Ground-state conditions on ⟨Z⟩ for the spin-1/2 XY model in a field on a modulated diamond lattice, J = (0.4, 1, 0.6, 0.5), h = 1

Spins 1/2 with Pauli matrices X, Y, Z sit on an infinite diamond lattice with a periodic pattern of couplings. Its 3D cell has eight sites (A1 to A4, B1 to B4), and B4(0,0,−1) is B4 shifted by (0,0,−1) cells. Each cell's 16 bonds form four symmetry classes:
class 1, J₁ = 0.4: A1–A2, A3–A4 (making dimers)
class 2, J₂ = 1: A1–B1, A2–B4(0,0,−1), A3–B2, A4–B3(0,−1,1) (making dimers)
class 3, J₃ = 0.6: B1–B4, B2–B3(0,−1,0) (making dimers)
class 4, J₄ = 0.5: A1–B2, A1–B2(1,0,0), A2–B3, A2–B3(1,0,0), A3–B1(0,−1,0), A3–B1(−1,−1,0), A4–B4, A4–B4(−1,0,0) (making chains)
H = Σ J (XᵢXⱼ + YᵢYⱼ) − h Σ Zᵢ counts each bond once, with h = 1. Bound m(A), the mean of ⟨Z⟩ over the A sites, from both sides, for every periodic state that has the least energy per site, e.

Bounds and ranges are rounded outwards (lower ends down, upper ends up), and a tiny safety margin can shift even round values. Widths and percentages come from the printed numbers.

Let t₁, t₂, t₃, t₄ be the means of ⟨XX + YY⟩ over each class and m(A), m(B) those of ⟨Z⟩ over each letter's sites. Then e = 0.1 t₁ + 0.5 t₂ + 0.15 t₃ + 0.5 t₄ − 0.5 m(A) − 0.5 m(B). Averaged over spin rotations about z, a bond has ⟨XX⟩ = ⟨YY⟩ = t/2. A ground state is stationary, ⟨[H, O]⟩ = 0 for any local O. It is also stable, ⟨P†[H, P]⟩ ≥ 0, as no local operator P can lower its energy (Bratteli–Kishimoto–Robinson). Both conditions are linear in the state, so they survive averaging over symmetries.

Call A1 site 0 and its neighbours A2, B1, B2, B2(1,0,0) sites 1 to 4. Then
  [H, X₀]/2i = −Y₀ − 0.4 Z₀Y₁ − Z₀Y₂ − 0.5 Z₀Y₃ − 0.5 Z₀Y₄
  [H, Y₀]/2i = X₀ + 0.4 Z₀X₁ + Z₀X₂ + 0.5 Z₀X₃ + 0.5 Z₀X₄
For P = aX₀ + ibY₀, stability reads a²(m(A) − 0.2 t₁ − 0.5 t₂ − 0.5 t₄) + 2ab(−1) + b²(m(A) − 0.2 t₁ − 0.5 t₂ − 0.5 t₄) ≥ 0 for all real a and b. In particular a = ±b gives 2m(A) − 0.4 t₁ − t₂ − t₄ − 2 ≥ 0 and 2m(A) − 0.4 t₁ − t₂ − t₄ + 2 ≥ 0.

Any state bounds e from above. These repeat a unit along the given cell vectors, perhaps with commuting or disjoint gates on top, so that interval arithmetic can evaluate them on the infinite lattice.
optimized unit | repeated by | e ≤
eight unentangled spins | (1,0,0) (0,1,0) (0,0,1) | −1.4502
eight spins with 16 commuting gates exp(−iθSᶻSᶻ), one a bond, in local axes | (1,0,0) (0,1,0) (0,0,1) | −1.5361
one 16-site cluster | (1,1,0) (1,0,−1) (1,−1,0) | −1.5232
one 16-site cluster joined by four 4-site gates | (2,0,0) (1,0,−1) (0,1,0) | −1.5405

The matrix ⟨P†Q⟩ over any list of operators is positive semidefinite in every state. A ground state averaged over symmetries keeps its energy, so entries can be equated under translations and 8 point operations, and many vanish or coincide by spin symmetries and time reversal. Optimizing over the remaining entries, or moments, is a semidefinite program, whose dual certificate is verified in interval arithmetic. Lists are centred on A1 and B1, with 1 included, and reach is the sum of an operator's sites' distances from the centre, in bonds. This positivity uses X, Y, Z to reach 2 (51+51); H's own bond strings to reach 1 (8+8); other Pauli strings on bonds to reach 1 (28+28); products of spins two steps apart to reach 2 (162+162). Stability uses X, Y, Z to reach 1 (15+15); bond strings to reach 1 (36+36). The equations come from those short products O of two listed operators whose commutator needs no new moment. Each row minimizes and maximizes m(A), and also e where no trial energy is assumed.
row | constraints | moments | equations | m(A) | width, of the possible 2 | e | seconds for m(A)
1 | positivity, and e at most the unentangled state's | 1364 | 0 | −0.181 to 0.748 | 46% | ≥ −1.6023 | 4
2 | positivity, and e at most the best trial state's | 1364 | 0 | 0.004 to 0.605 | 30% | ≥ −1.6023 | 4
3 | positivity and stationarity, with no trial state | 1364 | 28 | −1.000 to 1.000 | 100% | −1.6022 to 1.6022 | 3
4 | row 3, and stability for P on one site | 1364 | 28 | −0.288 to 1.000 | 64% | −1.6022 to −0.9999 | 3
5 | row 3, and stability for sums of one-site operators | 1364 | 28 | −0.154 to 0.955 | 55% | −1.6022 to −0.9999 | 3
6 | row 5, with bond strings in those sums | 1364 | 28 | −0.047 to 0.879 | 46% | −1.6016 to −1.0031 | 4
7 | row 6 without stationarity | 1364 | 0 | −0.057 to 0.884 | 47% | −1.6019 to −1.0029 | 4
8 | row 6, and e at most the best trial state's | 1364 | 28 | 0.125 to 0.538 | 21% | ≥ −1.6016 | 4
9 | row 8 with longer lists | 3181 | 176 | 0.154 to 0.501 | 17% | ≥ −1.5947 | 48

Row 9 takes H's own bond strings to reach 3 (32+32); three-spin products to reach 2 (162+162) for positivity and X, Y, Z to reach 2 (51+51) for stability. The trial energy alone (row 2) leaves a window of 0.601, stability and stationarity alone (row 6) leave 0.926, and together (row 8) they leave 0.413. With no wavefunction at all, the conditions prove e ≤ −1.0031, which is weaker than even the unentangled state.

The rows' certificates aren't printed. Row 9 gives the best lower bound on e, and a trial state the best upper one. So −1.5947 ≤ e ≤ −1.5405, which is 0.0903 to 0.1445 below the unentangled state's −1.4502. Diagonalizing 16 sites with periods (1,1,0) (1,−1,0) (0,0,1) gives an uncertified −1.5870.
The result is 0.154 ≤ m(A) ≤ 0.501, from row 9. The unentangled state has 0.413, and the best trial state has 0.353. Row 8 also bounds other symmetry-averaged means:
mean | proved range
t₁ | −1.205 to −0.330
t₂ | −1.439 to −0.845
t₃ | −1.259 to −0.501
XX on A1–A3 (2 steps apart) | 0.269 to 0.505
XX on A1–B3 (2 steps apart) | 0.103 to 0.523
XX on A1–A4 (3 steps apart) | −0.586 to −0.086

At other fields, row 6 needs no trial state to give:
h | m(A) | e | width of e's range, relative to its lower end
0.25 | −0.528 to 0.689 | −1.4673 to −0.4646 | 68%
0.5 | −0.403 to 0.760 | −1.4934 to −0.5868 | 61%
0.75 | −0.225 to 0.819 | −1.5375 to −0.7818 | 49%
1.25 | 0.127 to 0.951 | −1.6877 to −1.2499 | 26%
1.5 | 0.297 to 1.000 | −1.7974 to −1.4999 | 17%
2 | 0.611 to 1.000 | −2.0943 to −1.9999 | 4.5%